Heisenberg wheel of seven spins with a mode that stretches one bond and shortens another

With Pauli matrices X, Y, Z, and no cut-off on the quanta, whose energy is the unit,
H = h + a†a + gV(a + a†), g = 0.6,
h = 0.25(X₁X₂ + Y₁Y₂ + Z₁Z₂ + X₁X₃ + Y₁Y₃ + Z₁Z₃ + X₁X₄ + Y₁Y₄ + Z₁Z₄ + X₁X₅ + Y₁Y₅ + Z₁Z₅ + X₁X₆ + Y₁Y₆ + Z₁Z₆ + X₁X₇ + Y₁Y₇ + Z₁Z₇ + X₂X₃ + Y₂Y₃ + Z₂Z₃ + X₂X₇ + Y₂Y₇ + Z₂Z₇ + X₃X₄ + Y₃Y₄ + Z₃Z₄ + X₄X₅ + Y₄Y₅ + Z₄Z₅ + X₅X₆ + Y₅Y₆ + Z₅Z₆ + X₆X₇ + Y₆Y₇ + Z₆Z₇),
V = X₄X₅ + Y₄Y₅ + Z₄Z₅ − X₅X₆ − Y₅Y₆ − Z₅Z₆.
Enclose the lowest energy E.

Bounds are rounded outwards (lower ones down, upper ones up). Gaps come from the printed numbers.

h has the lowest level −3.118. With |A|² = A†A, dropping |a + gV|² leaves h − 0.36V² ≥ −7.303, where
V² = 6 − 2(X₄X₅ + Y₄Y₅ + Z₄Z₅ + X₄X₆ + Y₄Y₆ + Z₄Z₆ + X₅X₆ + Y₅Y₆ + Z₅Z₆).
The bound ignores the commutators
C = [h, V] = −0.5i(X₃Y₄Z₅ − X₃Z₄Y₅ − Y₃X₄Z₅ + Y₃Z₄X₅ + Z₃X₄Y₅ − Z₃Y₄X₅ + X₅Y₆Z₇ − X₅Z₆Y₇ − Y₅X₆Z₇ + Y₅Z₆X₇ + Z₅X₆Y₇ − Z₅Y₆X₇) + i(X₄Y₅Z₆ − X₄Z₅Y₆ − Y₄X₅Z₆ + Y₄Z₅X₆ + Z₄X₅Y₆ − Z₄Y₅X₆),
D = [V, C] = −2(X₃X₄ + Y₃Y₄ + Z₃Z₄ − X₃X₅ − Y₃Y₅ − Z₃Z₅ − X₅X₇ − Y₅Y₇ − Z₅Z₇ + X₆X₇ + Y₆Y₇ + Z₆Z₇) − 4(X₄X₅ + Y₄Y₅ + Z₄Z₅ + X₅X₆ + Y₅Y₆ + Z₅Z₆) + 8(X₄X₆ + Y₄Y₆ + Z₄Z₆) − X₃Y₄X₅Y₆ + X₃Y₄Y₅X₆ − X₃Z₄X₅Z₆ + X₃Z₄Z₅X₆ + Y₃X₄X₅Y₆ − Y₃X₄Y₅X₆ − Y₃Z₄Y₅Z₆ + Y₃Z₄Z₅Y₆ + Z₃X₄X₅Z₆ − Z₃X₄Z₅X₆ + Z₃Y₄Y₅Z₆ − Z₃Y₄Z₅Y₆ − X₄Y₅X₆Y₇ + X₄Y₅Y₆X₇ − X₄Z₅X₆Z₇ + X₄Z₅Z₆X₇ + Y₄X₅X₆Y₇ − Y₄X₅Y₆X₇ − Y₄Z₅Y₆Z₇ + Y₄Z₅Z₆Y₇ + Z₄X₅X₆Z₇ − Z₄X₅Z₆X₇ + Z₄Y₅Y₆Z₇ − Z₄Y₅Z₆Y₇,
C†C = 9 − 0.5(X₃X₄ + Y₃Y₄ + Z₃Z₄ + X₃X₅ + Y₃Y₅ + Z₃Z₅ + X₅X₇ + Y₅Y₇ + Z₅Z₇ + X₆X₇ + Y₆Y₇ + Z₆Z₇) − 2(X₃X₆ + Y₃Y₆ + Z₃Z₆ + X₄X₆ + Y₄Y₆ + Z₄Z₆ + X₄X₇ + Y₄Y₇ + Z₄Z₇) − 2.5(X₄X₅ + Y₄Y₅ + Z₄Z₅ + X₅X₆ + Y₅Y₆ + Z₅Z₆) + 2(X₃X₄X₅X₆ + Y₃Y₄Y₅Y₆ + Z₃Z₄Z₅Z₆ + X₄X₅X₆X₇ + Y₄Y₅Y₆Y₇ + Z₄Z₅Z₆Z₇) + X₃X₄Y₅Y₆ + X₃X₄Z₅Z₆ + X₃Y₄X₅Y₆ + X₃Z₄X₅Z₆ + Y₃X₄Y₅X₆ + Y₃Y₄X₅X₆ + Y₃Y₄Z₅Z₆ + Y₃Z₄Y₅Z₆ + Z₃X₄Z₅X₆ + Z₃Y₄Z₅Y₆ + Z₃Z₄X₅X₆ + Z₃Z₄Y₅Y₆ + X₄X₅Y₆Y₇ + X₄X₅Z₆Z₇ + X₄Y₅X₆Y₇ + X₄Z₅X₆Z₇ + Y₄X₅Y₆X₇ + Y₄Y₅X₆X₇ + Y₄Y₅Z₆Z₇ + Y₄Z₅Y₆Z₇ + Z₄X₅Z₆X₇ + Z₄Y₅Z₆Y₇ + Z₄Z₅X₆X₇ + Z₄Z₅Y₆Y₇ + 0.5(X₃Y₄X₆Y₇ − X₃Y₄Y₆X₇ + X₃Z₄X₆Z₇ − X₃Z₄Z₆X₇ − Y₃X₄X₆Y₇ + Y₃X₄Y₆X₇ + Y₃Z₄Y₆Z₇ − Y₃Z₄Z₆Y₇ − Z₃X₄X₆Z₇ + Z₃X₄Z₆X₇ − Z₃Y₄Y₆Z₇ + Z₃Y₄Z₆Y₇).

Eigenstates have ⟨[H, Va]⟩ = ⟨(C − V)a − gV²⟩ = 0. Adding cg times this and its adjoint turns the square into |a + g(1 − c)V − gcC|², and leaves h − g²[(1 + c²)V² − c(1 − c)D + c²C†C]. Its lowest level, a lower bound on E for any c, is at least −7.129 at c = 0.02, −7.053 at 0.03, −6.922 at 0.05, −7.162 at 0.1 and −7.672 at 0.15 (near the best of eleven values tried, 60 ms in all). For c = 0.05 the operator is
h − 0.3609V² + 0.0171D − 0.0009C†C.

The adiabatic bound works with the coordinate q = (a + a†)/2 instead. The zero-point energy of an oscillator of frequency κ gives a†a ≥ (1 − κ²)q² − (1 − κ)/2, and what is left can be minimized at each q. The lowest level of h + 1.2qV is concave in q, so it lies above its chords, and its slope is at most 4.2 in size. At q = 0, ±0.4, …, ±2.8 it is at least −3.119, −4.282, −5.882, −7.521, −9.171, −10.825, −12.482, −14.141. With κ = 0.05 the worst piece is −2.54 − 4.1425q + 0.9975q² − 0.475, at q ≈ 2.076, so E ≥ −7.316. A finer and wider grid gives −7.316 at κ = 0.05, and a coherent state at q = 2.1 gives E ≤ −6.828.

Ritz gives −4.335 with 1 quantum, −5.143 with 2, −6.108 with 4, −6.747 with 8 and −6.831634 with 16. From below, E ≥ x if every 128×128 pivot Fₙ = h + n − x − (n + 1)g²VFₙ₊₁⁻¹V is positive, where a completed square shows Fₙ ≥ n/2 for large n. With that and Ritz at 42 quanta, E is in [−6.8316624, −6.8316623] (0.6 s). Relative to the shift from h's level (≈ 3.71) the gaps are 13% (square), 2.4% (commutator) and 13% (adiabatic).

uncertified means | h | V² | D | C†C
lowest level at c = 0 | −3.01 | 11.93 | 26.25 | 20.40
at c = 0.05 | −2.96 | 11.94 | 21.40 | 16.70
Ritz state, with ⟨a†a⟩ ≈ 4.3 | −2.55 | 11.97 | 2.11 | 16.01

As g varies, with the lower bounds on the left:
g | square | commutator (c) | adiabatic (κ) | E | coherent state
0.15 | −3.354 | −3.293 (0.2) | −3.357 (0.65) | [−3.241, −3.240] | −3.118
0.3 | −4.112 | −3.870 (0.2) | −4.115 (0.25) | [−3.756, −3.755] | −3.673
0.45 | −5.430 | −5.056 (0.1) | −5.438 (0.1) | [−4.974, −4.973] | −4.963
0.6 | −7.303 | −6.922 (0.05) | −7.316 (0.05) | [−6.832, −6.831] | −6.828
0.9 | −12.687 | −12.279 (0.03) | −12.711 (0.05) | [−12.212, −12.211] | −12.211
1.2 | −20.241 | −19.904 (0.01) | −20.265 (0) | [−19.765, −19.764] | −19.755